Bounds on the spin states of a tetrahedral d³ complex

The cluster has eight orbitals and nine electrons, with model parameters in eV:
- ion A: orbitals xz, yz, xy, z² and x²−y² at ε = −3.8, with xz, yz and xy raised by 1; U = 4, J = 0.8
- ligand L: orbitals xz, yz and xy at ε = 0; no interaction
Each atom has Σ εᵢnᵢ + U Σ nᵢ↑nᵢ↓, plus Kanamori's (U − 5J/2)nᵢnⱼ − 2J Sᵢ·Sⱼ + J(c†ᵢ↑c†ᵢ↓cⱼ↓cⱼ↑ + h.c.) for each pair of its orbitals. The hopping −t Σσ (c†ᵢσ cⱼσ + h.c.) has t = 0.8 for A(xz)–L(xz), A(yz)–L(yz) and A(xy)–L(xy). Ligand orbitals are named after the d orbitals whose symmetry they share.

E(S) is this finite model's lowest energy with total spin S, measured from −5.6 eV, the rounded minimum without hopping. Which spin is lowest, and how much of the Hilbert space does a proof need?

Bounds are rounded outwards (lower ones down, upper ones up, after a tiny safety margin that can shift even round values). Differences and percentages come from the printed numbers.

Write n(s) for an atom with n electrons and spin s. The atomic multiplets used below are
- A: 3(3/2) at −5.6; 3(1/2) at −3.872 and −2.2; 4(2) at −3.6; 4(1) at −1 and −0.4; 4(0) at 0.6; 5(5/2) at 0; 5(3/2) at 3.519, 4 and 5.6; 5(1/2) at 5.919
- L: 0 for any filling

Sort the states of spin S into classes by the multiplet on each atom. If a state's parts have lengths xₖ, then ⟨H⟩ ≥ Σ fₖxₖ² − 2Σ τₖₗxₖxₗ, where fₖ is class k's atomic energy and τₖₗ, for l < k, is the norm of the hopping between two classes. So this comparison matrix's lowest eigenvalue bounds E(S) from below. H also conserves the parity of the electron count in each of {A(xz), L(xz)}, {A(yz), L(yz)}, {A(xy), L(xy)}, A(z²) and A(x²−y²), so each parity sector can have its own matrix, and E(S) is at least the least of their bounds. Numerically a lowest state lies in (even, even, even, even, odd) for S = 1/2 and (even, even, odd, odd, odd) for S = 3/2 and 5/2. There the matrix has 33 classes for S = 1/2, 21 classes for S = 3/2 and nine classes for S = 5/2, of which the table lists the main ones.

class | A L | f | τ to earlier rows, S = 1/2 | τ to earlier rows, S = 3/2 | τ to earlier rows, S = 5/2 | x² at the bound, S = 3/2 | true weight
1 | 3(3/2) 6(0) | 0 | no such state | – | no such state | 0.737 | 0.747
2 | 3(1/2) 6(0) | 1.728 | – | no such state | no such state | – | –
3 | 4(2) 5(1/2) | 2 | no such state | 1.26 to 1 | – | 0.203 | 0.200
4 | 3(1/2) 6(0) | 3.4 | – | no such state | no such state | – | –
5 | 4(1) 5(1/2) | 4.6 | 1.66 to 2, 0.231 to 4 | no such state | no such state | – | –
6 | 4(1) 5(1/2) | 5.2 | no such state | 1.18 to 1 | no such state | 0.039 | 0.034
7 | 5(5/2) 4(0) | 5.6 | no such state | no such state | 0.800 to 3 | – | –
8 | 5(5/2) 4(1) | 5.6 | no such state | 1.24 to 3 | 0.947 to 3 | 0.008 | 0.008
9 | 4(0) 5(1/2) | 6.2 | 0.960 to 2, 0.133 to 4 | no such state | no such state | – | –
10 | 5(3/2) 4(1) | 9.119 | 1.79 to 5 | no such state | no such state | – | –
11 | 5(3/2) 4(0) | 9.6 | no such state | 1.00 to 3, 0.959 to 6 | no such state | 0.004 | 0.003
12 | 5(3/2) 4(1) | 9.6 | no such state | 0.600 to 3, 1.22 to 6 | 0.980 to 3 | 0.002 | 0.002
13 | 5(3/2) 4(1) | 11.2 | no such state | 0.346 to 3, 0.683 to 6 | 0.566 to 3 | 0.0009 | 0.0005
14 | 5(1/2) 4(0) | 11.519 | 1.22 to 5, 0.974 to 9 | no such state | no such state | – | –
the rest | … | … | … | … | … | 0.006 | 0.005

With their entries unrounded, the whole matrices' lowest eigenvalues are at least 0.6533, −0.9633 and 1.4465. Next, keep all states below a cut in f. Alone they give an upper bound. Keeping their coupling to the rest, whose own block is replaced by floors from its comparison matrix, gives a lower bound. For S = 3/2 the cuts keep 3, 19, 88, 289 and 607 of 1344 states. The last row is a verified diagonalization, and the others took 52 s in all.

method | E(1/2) | E(3/2) | E(5/2)
classes by charge alone | ≥ 0.548 | ≥ −1.282 | ≥ 1.508
classes by multiplet | ≥ 0.638 | ≥ −0.993 | ≥ 1.352
classes by multiplet and parity | ≥ 0.653 | ≥ −0.964 | ≥ 1.446
cut at 1 eV | ≥ 0.653 | [−0.964, 0.001] | ≥ 1.446
cut at 3 eV | [0.653, 1.729] | [−0.964, −0.612] | [1.446, 2.001]
cut at 6 eV | [0.653, 0.967] | [−0.964, −0.843] | [1.619, 1.767]
cut at 10 eV | [0.670, 0.756] | [−0.937, −0.905] | [1.635, 1.683]
cut at 16 eV | [0.684, 0.691] | [−0.935, −0.930] | [1.639, 1.652]
all states | [0.6851, 0.6852] | [−0.9348, −0.9347] | [1.6401, 1.6402]

For S = 3/2 the multiplet bound in the sector shown misses the last row's upper end by 0.0286 eV, or 3.1% of |E(3/2)|, which measures the gain from hopping. Making the true state's couplings between classes all negative changes nothing, so the slack comes from its parts not attaining the norms and floors. Finer classes needn't help: for S = 5/2, splitting the charge classes by multiplet lowers the bound. The ground state is a quartet, as the same diagonalization puts the spins not shown at or above 5.54 eV, and the doublet is 1619.8 to 1620.0 meV higher. Given its upper bound, the rows down to classes by charge alone already exclude the other spins shown.

With every hopping scaled, the bound by multiplet and parity and a numerical eigenvector give these brackets.

factor | E(1/2) | E(3/2) | E(5/2) | width/|E(3/2)|
0.25 | [1.65566, 1.65583] | [−0.06766, −0.06749] | [1.963, 1.977] | 0.25%
0.5 | [1.4429, 1.4454] | [−0.2627, −0.2602] | [1.855, 1.908] | 0.96%
1.5 | [−0.531, −0.404] | [−1.981, −1.872] | [0.824, 1.228] | 5.8%
2 | [−2.028, −1.719] | [−3.247, −2.986] | [0.037, 0.698] | 8.7%